BHe⁶⁺ at a bond length of 0.2: bounding the mean inverse distance from the nucleus of charge 5 from both sides by a moment bootstrap

An electron moves around two fixed nuclei on the z axis: A, of charge 5, at z = −0.1, and B, of charge 2, at z = 0.1. The boron nucleus is A, not B. The electron's distances are a from A and b from B. E is the ground-state energy. In atomic units, without the constant Coulomb energy between A and B,
  H = −∇²/2 + V, with V = −5/a − 2/b.
Take it as known from a trial state that E ≤ −20.612. The trial state's other means are not bounds, however. The task is to bound the mean inverse distance from the nucleus of charge 5 in the exact state, without a basis set.

The configurations are |a − b| ≤ 0.2 ≤ a + b. Let c = (a² + b² − 0.04)/(2ab), the cosine of the angle between the directions to A and B. The lowest state is unique and has no nodes, so it is a function of a and b. With Δ = ∇²,
  |∇a|² = 1, |∇b|² = 1, ∇a·∇b = c, Δa = 2/a, Δb = 2/b.
The quantity to bound is the mean of O = 1/a. In the trial state, which comes from a large variational calculation, this mean is about 5.65 (computed).

Let ψ be the lowest state, ⟨X⟩ the mean of X with weight |ψ|², and g = ∇ ln ψ. For any function f, ⟨f(H − E)⟩ = 0, which after integrating by parts reads
  ⟨f|g|²/2 + f(V − E) − Δf/4⟩ = 0.
For any vector field Y, integrating by parts gives
  ⟨Y·g + div Y/2⟩ = 0,
where div(h∇v) = ∇h·∇v + hΔv. Here Y and ∇f must stay bounded near the charges, have no jumps, and grow at most like a power, so that no boundary term is left. The bootstrap keeps a few of these identities, forgets that they come from a wave function, and allows any probability distribution of the configuration and of g that satisfies them. The bound is the most extreme mean of any allowed distribution. An identity that this distribution already satisfies can't improve it alone. One that it violates may not either, if other distributions tie with it. To prove a bound, add the identities with multipliers, so that f and Y become sums. Completing the square in g gives
  ⟨f(V − E) − Δf/4 + div Y/2 − |Y|²/(2f)⟩ ≤ 0, provided that f ≥ 0.
As f ≥ 0, this stays true with E raised to −20.612. Call the function in these brackets U. Then if O + U ≥ C everywhere, ⟨O⟩ ≥ C, and if O − U ≤ C everywhere, ⟨O⟩ ≤ C. “Proved” means that this was verified rigorously for all configurations by Bernstein subdivision. Proved bounds are rounded outwards. Limits are for ε → 0⁺, and a vanishing probability can still add to a mean that is large there. The distributions are rounded, so they meet even the kept identities only to within about 3% of their terms.

Each round scans a list of 27 simple identities (28 for the upper bound) for single additions, taking each f with its matching Y. It also looks for groups, by adding all the identities up to some degree and, if they gain, dropping the least useful in turn. It sets aside additions that gain too little, are numerically doubtful, or would bring more than 6 new identities or 14 in all. Of the rest it keeps the one with the largest estimate of ln(old gap/new gap)/(n + 1), even if another has a better bound. Here n is the number of identities added, and the gap is to the trial state's mean of O. Any other additions shown are picked afterwards, and only if their bounds are worse and don't nearly tie. The tests on the distributions also come afterwards, and play no part in the choice.

First the lower bound. Start with (1), (2) and (3):
  (1) f = 1: ⟨|g|²⟩/2 − 5⟨1/a⟩ − 2⟨1/b⟩ − E = 0.
  (2) Y = ∇a: ⟨∇a·g⟩ + ⟨1/a⟩ = 0.
  (3) Y = ∇b: ⟨∇b·g⟩ + ⟨1/b⟩ = 0.
With f = 0.35 and Y = 0.75∇a + 0.7∇b, ⟨O⟩ ≥ 4.21 is proved.
The allowed distribution with the smallest ⟨O⟩ is about this one (computed), which no wave function has:
  probability 1 at a = 0.5, b = 0.7 (on the axis, on the side of A), with g = −2.14∇a − 2∇b
  probability 2.8ε at a = 0.2 + ε, b = ε (at B), with g = −2.14∇a − 2∇b
  probability 2.2ε at a = ε, b = 0.2 + ε (at A), with g = −2.14∇a − 2∇b

Round 1. Some of the candidate identities, tested on this distribution with E = −20.612:
  (4) f = a: ⟨a|g|²⟩/2 − ⟨1/a⟩/2 − 5 − 2⟨a/b⟩ − E⟨a⟩ = 0.
    Here the left side is 4.3 − 2.1 − 5.0 − 2.5 + 10.3 ≈ 5.0.
  (5) Y = a∇a: ⟨a∇a·g⟩ + 3/2 = 0.
    Here the left side is −2.07 + 1.50 ≈ −0.57.
  (6) f = b: ⟨b|g|²⟩/2 − ⟨1/b⟩/2 − 2 − 5⟨b/a⟩ − E⟨b⟩ = 0.
    Here the left side is 6.0 − 2.1 − 2.0 − 9.2 + 14.4 ≈ 7.1.
  (7) Y = b∇a: ⟨b∇a·g⟩ + ⟨b/a⟩ + ⟨c⟩/2 = 0.
    Here the left side is −2.90 + 1.84 + 0.50 ≈ −0.56.
  (8) Y = b∇b: ⟨b∇b·g⟩ + 3/2 = 0.
    Here the left side is −2.90 + 1.50 ≈ −1.40.
  (9) Y = a∇b: ⟨a∇b·g⟩ + ⟨a/b⟩ + ⟨c⟩/2 = 0.
    Here the left side is −2.07 + 1.27 + 0.50 ≈ −0.30.
Adding identities to those kept so far would give (computed):
  (6), (7) and (8): ⟨O⟩ ≥ 4.71
  (4), (5) and (9): ⟨O⟩ ≥ 5.11
Keep (4), (5) and (9). Leaving one of them out would give, for example (computed):
  (4) and (5) alone: ⟨O⟩ ≥ 4.29
  (4) and (9) alone: ⟨O⟩ ≥ 4.47
With f = 0.05 + 1.3a and Y = (0.02 + 5.6a)∇a + (0.1 + 2.6a)∇b, ⟨O⟩ ≥ 5.1 is proved.
The allowed distribution with the smallest ⟨O⟩ is about this one (computed), which no wave function has:
  probability 0.67 at a = 0.3, b = 0.5 (on the axis, on the side of A), with g = −3.86∇a − 2∇b
  probability 0.18 at a = 0.3, b = 0.1 (on the axis, on the side of B), with g = −3.86∇a − 2∇b
  probability 0.15 at a = 0.065, b = 0.135 (between A and B, on the side of A), with g = −2.86∇a − 2∇b
  probability 0.55ε at a = 0.2 + ε, b = ε (at B), with g = −3.68∇a − 2∇b

Round 2. Some of the candidate identities, tested on this distribution with E = −20.612:
  (8) as above.
    Here the left side is −2.05 + 1.50 ≈ −0.55.
  (7) as above.
    Here the left side is −2.09 + 1.49 + 0.35 ≈ −0.25.
Adding identities to those kept so far would give (computed):
  (8): ⟨O⟩ ≥ 5.20
  (7): ⟨O⟩ ≥ 5.14
  (7) and (8): ⟨O⟩ ≥ 5.28
Keep (7) and (8). With f = 0.424 + 1.08a and Y = (1.68 + 3.4a + 0.9b)∇a + (0.6 + 3.6a − b)∇b, ⟨O⟩ ≥ 5.26 is proved.
The allowed distribution with the smallest ⟨O⟩ is about this one (computed), which no wave function has:
  probability 0.37 at a = 0.28, b = 0.48 (on the axis, on the side of A), with g = −4.22∇a − 1.55∇b
  probability 0.32 at a = 0.102, b = 0.17 (on the side of A), with g = −4.08∇a − 1.49∇b
  probability 0.31 at a = 0.375, b = 0.175 (on the axis, on the side of B), with g = −3.75∇a − 2.14∇b
  probability 0.011ε at a = 1/ε + 0.2, b = 1/ε (far away, on the axis, on the side of B), with g = −3.98∇a − 2.41∇b

Round 3. Some of the candidate identities, tested on this distribution with E = −20.612:
  (10) f = a²: ⟨a²|g|²⟩/2 − 3/2 − 2⟨a²/b⟩ − 5⟨a⟩ − E⟨a²⟩ = 0.
    Here the left side tends to +∞.
  (11) Y = a²∇a: ⟨a²∇a·g⟩ + 2⟨a⟩ = 0.
    Here the left side tends to −∞.
  (12) Y = a²∇b: ⟨a²∇b·g⟩ + ⟨a²/b⟩ + ⟨ac⟩ = 0.
    Here the left side tends to −∞.
  (6) as above.
    Here the left side is 4.63 − 2.21 − 2.00 − 6.56 + 6.13 ≈ −0.01.
  (13) f = b²: ⟨b²|g|²⟩/2 − 3/2 − 5⟨b²/a⟩ − 2⟨b⟩ − E⟨b²⟩ = 0.
    Here the left side tends to +∞.
  (14) Y = b²∇a: ⟨b²∇a·g⟩ + ⟨b²/a⟩ + ⟨bc⟩ = 0.
    Here the left side tends to −∞.
  (15) Y = b²∇b: ⟨b²∇b·g⟩ + 2⟨b⟩ = 0.
    Here the left side tends to −∞.
Adding identities to those kept so far would give (computed):
  (10), (11) and (12): ⟨O⟩ ≥ 5.54
  (6): ⟨O⟩ ≥ 5.28
  (13), (14) and (15): ⟨O⟩ ≥ 5.35
Keep (10), (11) and (12). Leaving one of them out would give, for example (computed):
  (10) and (11) alone: ⟨O⟩ ≥ 5.28
  (10) and (12) alone: ⟨O⟩ ≥ 5.50
With f = 0.1874 + 1.618a + 0.11a² and Y = (0.787 + 8.9a − 0.2b − 6a²)∇a + (0.283 + 2.4a − 0.7b + 6.7a²)∇b, ⟨O⟩ ≥ 5.534 is proved.
The allowed distribution with the smallest ⟨O⟩ is about this one (computed), which no wave function has:
  probability 0.731 at a = 0.214, b = 0.277 (on the side of A), with g = −4.38∇a − 1.69∇b
  probability 0.11 at a = 0.46, b = 0.26 (on the axis, on the side of B), with g = −3.73∇a − 2.75∇b
  probability 0.093 at a = 0.52, b = 0.7 (on the side of A), with g = −3.45∇a − 2.7∇b
  probability 0.066 at a = 0.0475, b = 0.1525 (between A and B, on the side of A), with g = −4.41∇a − 1.2∇b
  probability 0.89ε at a = 0.2 + ε, b = ε (at B), with g = −4.51∇a − 2∇b
  probability 0.32ε at a = ε, b = 0.2 + ε (at A), with g = −3.99∇a − 0.76∇b
  probability 0.0041ε² at a = 1/ε, b = 1/ε + 0.2 (far away, on the axis, on the side of A), with g = 54.5∇a − 60.9∇b

Round 4. Some of the candidate identities, tested on this distribution with E = −20.612:
  (14) as above.
    Here the left side is −0.670 + 0.411 + 0.224 ≈ −0.035.
  (16) f = ab: ⟨ab|g|²⟩/2 − ⟨a/b⟩/2 − ⟨b/a⟩/2 − 2⟨a⟩ − 5⟨b⟩ − ⟨c⟩/2 − E⟨ab⟩ = 0.
    Here the left side is 1.70 − 0.51 − 0.70 − 0.52 − 1.53 − 0.32 + 1.96 ≈ 0.08.
  (17) Y = ab∇a: ⟨ab∇a·g⟩ + 3⟨b⟩/2 + ⟨ac⟩/2 = 0.
    Here the left side is −0.561 + 0.459 + 0.102 ≈ 0.000.
  (6) as above.
    Here the left side is 5.15 − 2.26 − 2.00 − 7.05 + 6.31 ≈ 0.15.
  (18) Y = ab∇b: ⟨ab∇b·g⟩ + 3⟨a⟩/2 + ⟨bc⟩/2 = 0.
    Here the left side is −0.522 + 0.388 + 0.112 ≈ −0.022.
Adding identities to those kept so far would give (computed):
  (14): ⟨O⟩ ≥ 5.541
  (6): ⟨O⟩ ≥ 5.549
  (16), (17) and (18): ⟨O⟩ ≥ 5.622
Keep (16), (17) and (18). Leaving one of them out would give, for example (computed):
  (16) and (17) alone: ⟨O⟩ ≥ 5.597
  (16) and (18) alone: ⟨O⟩ ≥ 5.576
With f = 0.35042 + 1.826a − 0.73a² + 0.74ab and Y = (1.633 + 7.42a + 0.532b − 8.7a² + 8ab)∇a + (0.462 + 4.15a − 0.3b + 4a² − 3.3ab)∇b, ⟨O⟩ ≥ 5.62 is proved.

Now the upper bound. Start with (1), (2) and (3).
With f = 0.35 and Y = 2.75∇a + 0.7∇b, ⟨O⟩ ≤ 9.8 is proved.
The allowed distribution with the largest ⟨O⟩ is about this one (computed), which no wave function has:
  probability 1 at a = 0.5, b = 0.7 (on the axis, on the side of A), with g = −7.86∇a − 2∇b
  probability 8.4ε at a = 0.2 + ε, b = ε (at B), with g = −7.86∇a − 2∇b
  probability 7.8ε at a = ε, b = 0.2 + ε (at A), with g = −7.86∇a − 2∇b

Round 1. Some of the candidate identities, tested on this distribution with E = −20.612:
  (6) as above.
    Here the left side is 34.0 − 4.9 − 2.0 − 14.8 + 14.4 ≈ 26.7.
  (7) as above.
    Here the left side is −6.90 + 2.96 + 0.50 ≈ −3.44.
  (4) as above.
    Here the left side is 24.3 − 4.9 − 5.0 − 4.8 + 10.3 ≈ 19.9.
  (5) as above.
    Here the left side is −4.93 + 1.50 ≈ −3.43.
  (9) as above.
    Here the left side is −4.93 + 2.39 + 0.50 ≈ −2.04.
  (8) as above.
    Here the left side is −6.90 + 1.50 ≈ −5.40.
Adding identities to those kept so far would give (computed):
  (4), (5), (6) and (7): ⟨O⟩ ≤ 6.6
  (4), (5) and (9): ⟨O⟩ ≤ 8.0
  (6), (7) and (8): ⟨O⟩ ≤ 8.2
Keep (4), (5), (6) and (7). Leaving one of them out would give, for example (computed):
  (4), (6) and (7) alone: ⟨O⟩ ≤ 8.0
  (5), (6) and (7) alone: ⟨O⟩ ≤ 7.5
With f = 0.54 − 1.2a + 1.2b and Y = (2.8 − 8a + 8b)∇a + 1.3∇b, ⟨O⟩ ≤ 6.62 is proved.

Round 2. Adding identities to those kept so far would give (computed):
  (9): ⟨O⟩ ≤ 6.52
  (8): ⟨O⟩ ≤ 6.42
  (16), (17) and (18): ⟨O⟩ ≤ 6.14
  (13), (14) and (15): ⟨O⟩ ≤ 6.08
Keep (13), (14) and (15). Leaving one of them out would give, for example (computed):
  (13) and (15) alone: ⟨O⟩ ≤ 6.15
With f = 1.1086 − 1.93a + 1.05b + 0.4b² and Y = (4.88 − 12a + 9b + 2b²)∇a + (2 − 2b²)∇b, ⟨O⟩ ≤ 6.09 is proved.
The allowed distribution with the largest ⟨O⟩ is about this one (computed), which no wave function has:
  probability 0.758 at a = 0.138, b = 0.255 (on the side of A), with g = −4.97∇a − 1.65∇b
  probability 0.17 at a = 0.56, b = 0.49 (on the side of B), with g = −4.78∇a − 2.38∇b
  probability 0.04 at a = 0.175, b = 0.025 (between A and B, on the side of B), with g = −3.77∇a − 2.51∇b
  probability 0.032 at a = 0.74, b = 0.54 (on the axis, on the side of B), with g = −3.96∇a − 3.89∇b

Round 3. Some of the candidate identities, tested on this distribution with E = −20.612:
  (12) as above.
    Here the left side is −0.570 + 0.247 + 0.171 ≈ −0.152.
  (8) as above.
    Here the left side is −1.63 + 1.50 ≈ −0.13.
  (9) as above.
    Here the left side is −1.33 + 0.93 + 0.31 ≈ −0.09.
Adding identities to those kept so far would give (computed):
  (12): ⟨O⟩ ≤ 5.95
  (8): ⟨O⟩ ≤ 5.82
  (9): ⟨O⟩ ≤ 6.02
Keep (8). With f = 1.4631 − 1.71a − 0.12b + 0.8b² and Y = (6.29 − 10.6a + 6.5b − 2b²)∇a + (2.247 − 4b + 4b²)∇b, ⟨O⟩ ≤ 5.828 is proved.
The allowed distribution with the largest ⟨O⟩ is about this one (computed), which no wave function has:
  probability 0.476 at a = 0.139, b = 0.21 (on the side of A), with g = −4.93∇a − 1.3∇b
  probability 0.21 at a = 0.52, b = 0.45 (on the side of B), with g = −4.84∇a − 1.84∇b
  probability 0.16 at a = 0.27, b = 0.47 (on the axis, on the side of A), with g = −5.39∇a − 1.1∇b
  probability 0.12 at a = 0.228, b = 0.086 (on the side of B), with g = −4.13∇a − 1.81∇b
  probability 0.034 at a = 0.04, b = 0.24 (on the axis, on the side of A), with g = −5.18∇a − 1.1∇b

Round 4. Some of the candidate identities, tested on this distribution with E = −20.612:
  (12) as above.
    Here the left side is −0.489 + 0.268 + 0.186 ≈ −0.035.
  (19) f = a³: ⟨a³|g|²⟩/2 − 3⟨a⟩ − 2⟨a³/b⟩ − 5⟨a²⟩ − E⟨a³⟩ = 0.
    Here the left side is 0.745 − 0.742 − 0.190 − 0.420 + 0.729 ≈ 0.122.
  (20) Y = a³∇b: ⟨a³∇b·g⟩ + ⟨a³/b⟩ + 3⟨a²c⟩/2 = 0.
    Here the left side is −0.217 + 0.095 + 0.107 ≈ −0.015.
  (21) Y = a³∇a: ⟨a³∇a·g⟩ + 5⟨a²⟩/2 = 0.
    Here the left side is −0.228 + 0.210 ≈ −0.018.
  (9) as above.
    Here the left side is −1.30 + 0.97 + 0.32 ≈ −0.01.
  (16) as above.
    Here the left side is 1.75 − 0.49 − 0.71 − 0.49 − 1.44 − 0.32 + 1.77 ≈ 0.07.
  (17) as above.
    Here the left side is −0.543 + 0.432 + 0.093 ≈ −0.018.
  (18) as above.
    Here the left side is −0.499 + 0.371 + 0.108 ≈ −0.020.
  (10) as above.
    Here the left side is 1.71 − 1.50 − 0.54 − 1.24 + 1.73 ≈ 0.16.
  (11) as above.
    Here the left side is −0.529 + 0.495 ≈ −0.034.
Adding identities to those kept so far would give (computed):
  (12): ⟨O⟩ ≤ 5.815
  (9): no gain (meaning under about 1% of what is left to gain)
  (16), (17) and (18): ⟨O⟩ ≤ 5.800
  (10), (11) and (12): ⟨O⟩ ≤ 5.782
  (19), (20) and (21): ⟨O⟩ ≤ 5.774
Keep (19), (20) and (21). Leaving one of them out would give, for example (computed):
  (19) and (20) alone: ⟨O⟩ ≤ 5.810
  (19) and (21) alone: ⟨O⟩ ≤ 5.790
With f = 1.1357 − 1.88a + 0.11b − 0.02b² + 0.7a³ and Y = (5.016 − 11a + 5b − 3.7b² + 7a³)∇a + (1.64 − 3b + 2b² − 3a³)∇b, ⟨O⟩ ≤ 5.779 is proved.

Together, 5.62 ≤ ⟨O⟩ ≤ 5.779.